A sum of squares for a Heisenberg magnet on a graph of eight sites and 13 bonds

Site i has spin sᵢ and spin vector Sᵢ (ħ = 1). Enclose the lowest eigenvalue E₀ of
  H = S₁·S₂ + S₁·S₃ + S₂·S₄ + S₂·S₅ + S₂·S₆ + S₃·S₄ + S₃·S₇ + S₃·S₈ + S₄·S₆ + S₅·S₆ + S₅·S₇ + S₅·S₈ + S₆·S₈, with all spins 1/2

Bounds are rounded outwards (lower ones down, upper ones up). Percentages come from the rounded numbers as printed.

The aim is to write the energy as a constant plus squares A†A, whose means cannot be negative. Write [i j] for 4Sᵢ·Sⱼ. For spins ½, [i j]² = 3 − 2[i j] and [i j][j k] + [j k][i j] = 2[i k]. H is unchanged by the site permutation (1 7)(2 5)(4 8). Average the ground state over the group that this generates, and write ≃ between operators that then have equal means. Let K = 4H ≃ 2[1 2] + 2[1 3] + 2[2 4] + [2 5] + 2[2 6] + 2[3 4] + 2[4 6], and take
  A₁ = 5 + [1 3] + [3 4] + [3 7] + [3 8]
    A₁² = 37 + 8[1 3] + 8[3 4] + 8[3 7] + 8[3 8] + 2[1 4] + 2[1 7] + 2[1 8] + 2[4 7] + 2[4 8] + 2[7 8] ≃ 37 + 16[1 3] + 16[3 4] + 4[1 4] + 2[1 7] + 4[1 8] + 2[4 8]
  A₂ = 4[1 7] + 5[2 7] − 4[6 7] − 6[7 8]
    A₂² = 279 − 32[1 7] + 40[1 2] − 32[1 6] − 48[1 8] − 50[2 7] − 40[2 6] − 60[2 8] − 32[6 7] + 48[6 8] − 72[7 8] ≃ 279 − 32[1 7] + 40[1 2] − 64[1 6] − 48[1 8] − 50[1 5] − 40[2 6] − 60[2 8] + 48[4 6] − 72[1 4]
  A₃ = 6 + 2[1 2] + 2[2 4] + [2 5] + 2[2 6]
    A₃² = 75 + 16[1 2] + 16[2 4] + 10[2 5] + 16[2 6] + 8[1 4] + 4[1 5] + 8[1 6] + 4[4 5] + 8[4 6] + 4[5 6] ≃ 75 + 16[1 2] + 16[2 4] + 10[2 5] + 20[2 6] + 8[1 4] + 4[1 5] + 8[1 6] + 4[2 8] + 8[4 6]
  A₄ = [4 7] + [5 7] + 2[6 7] + 3[7 8]
    A₄² = 45 − 2[4 7] + 2[4 5] + 4[4 6] + 6[4 8] − 2[5 7] + 4[5 6] + 6[5 8] − 8[6 7] + 12[6 8] − 18[7 8] ≃ 45 − 2[1 8] + 2[2 8] + 16[4 6] + 6[4 8] − 2[1 2] + 4[2 6] + 6[2 4] − 8[1 6] − 18[1 4]
Let W = 15A₁² + A₂² + 13A₃² + 5A₄², and compare it with the energy term by term:
operator | coefficient in W | in 120K
[1 2] | 40 + 13·16 + 5·(−2) = 238 | 240
[1 3] | 15·16 = 240 | 240
[2 4] | 13·16 + 5·6 = 238 | 240
[2 5] | 13·10 = 130 | 120
[2 6] | −40 + 13·20 + 5·4 = 240 | 240
[3 4] | 15·16 = 240 | 240
[4 6] | 48 + 13·8 + 5·16 = 232 | 240
[1 4] | 15·4 − 72 + 13·8 + 5·(−18) = 2 | 0
[1 7] | 15·2 − 32 = −2 | 0
[1 8] | 15·4 − 48 + 5·(−2) = 2 | 0
[4 8] | 15·2 + 5·6 = 60 | 0
[1 6] | −64 + 13·8 + 5·(−8) = 0 | 0
[1 5] | −50 + 13·4 = 2 | 0
[2 8] | −60 + 13·4 + 5·2 = 2 | 0
1 | 15·37 + 279 + 13·75 + 5·45 = 2034 | 0
So 120K ≃ W − 2034 + 2[1 2] + 2[2 4] − 10[2 5] + 8[4 6] − 2[1 4] + 2[1 7] − 2[1 8] − 60[4 8] − 2[1 5] − 2[2 8]. As ⟨W⟩ ≥ 0 and each bracket is −3 or 1, 4E₀ ≥ (−2034 − 6 − 6 − 10 − 24 − 2 − 6 − 2 − 60 − 2 − 2)/120 = −17.95.

For an upper bound, take a − b − c + d, where a = (1,2)(3,4)(5,7)(6,8), b = (1,2)(3,8)(4,6)(5,7), c = (1,2)(3,7)(4,6)(5,8), d = (1,3)(2,4)(5,7)(6,8) are products of singlets (↑↓ − ↓↑)/√2. Between two of them, Sᵢ·Sⱼ is −3/4 or 3/4 times the overlap if their bonds link i to j in an odd or even number of steps, and otherwise 0. So
  ⟨a|H|a⟩ = (3/4)(−1 − 1 − 1 − 1) = −3
  ⟨a|b⟩ = −1/2, ⟨a|H|b⟩ = (−3/8)(−1 − 1 − 1 − 1 − 1 − 1) = 9/4
  ⟨a|c⟩ = −1/4, ⟨a|H|c⟩ = (−3/16)(−1 − 1 − 1 − 1 − 1 + 1 − 1 − 1 − 1) = 21/16
  ⟨a|d⟩ = 1/2, ⟨a|H|d⟩ = (3/8)(−1 − 1 − 1 − 1 − 1 − 1) = −9/4
  ⟨b|H|b⟩ = (3/4)(−1 − 1 − 1 − 1) = −3
  ⟨b|c⟩ = 1/2, ⟨b|H|c⟩ = (3/8)(−1 − 1 − 1 − 1 − 1 − 1) = −9/4
  ⟨b|d⟩ = −1/4, ⟨b|H|d⟩ = (−3/16)(−1 − 1 − 1 + 1 − 1 − 1 − 1 − 1 − 1) = 21/16
  ⟨c|H|c⟩ = (3/4)(−1 − 1 − 1 − 1) = −3
  ⟨c|d⟩ = −1/8, ⟨c|H|d⟩ = (−3/32)(−1 − 1 − 1 + 1 + 1 − 1 − 1 − 1 − 1 + 1 − 1 − 1 − 1) = 21/32
  ⟨d|H|d⟩ = (3/4)(−1 − 1 − 1 − 1) = −3
and ⟨H⟩ = [−3 − 2·(9/4) − 2·(21/16) + 2·(−9/4) − 3 + 2·(−9/4) − 2·(21/16) − 3 − 2·(21/32) − 3]/[1 − 2·(−1/2) − 2·(−1/4) + 2·(1/2) + 1 + 2·(1/2) − 2·(−1/4) + 1 − 2·(−1/8) + 1] = −171/44 ≤ −3.8863.

Hence −4.4875 ≤ E₀ ≤ −3.8863, a gap of 15% of the trial energy's depth below the spectrum's mean (at 0). Numerically (uncertified) E₀ ≈ −3.9358, so the lower bound has 92% of the slack.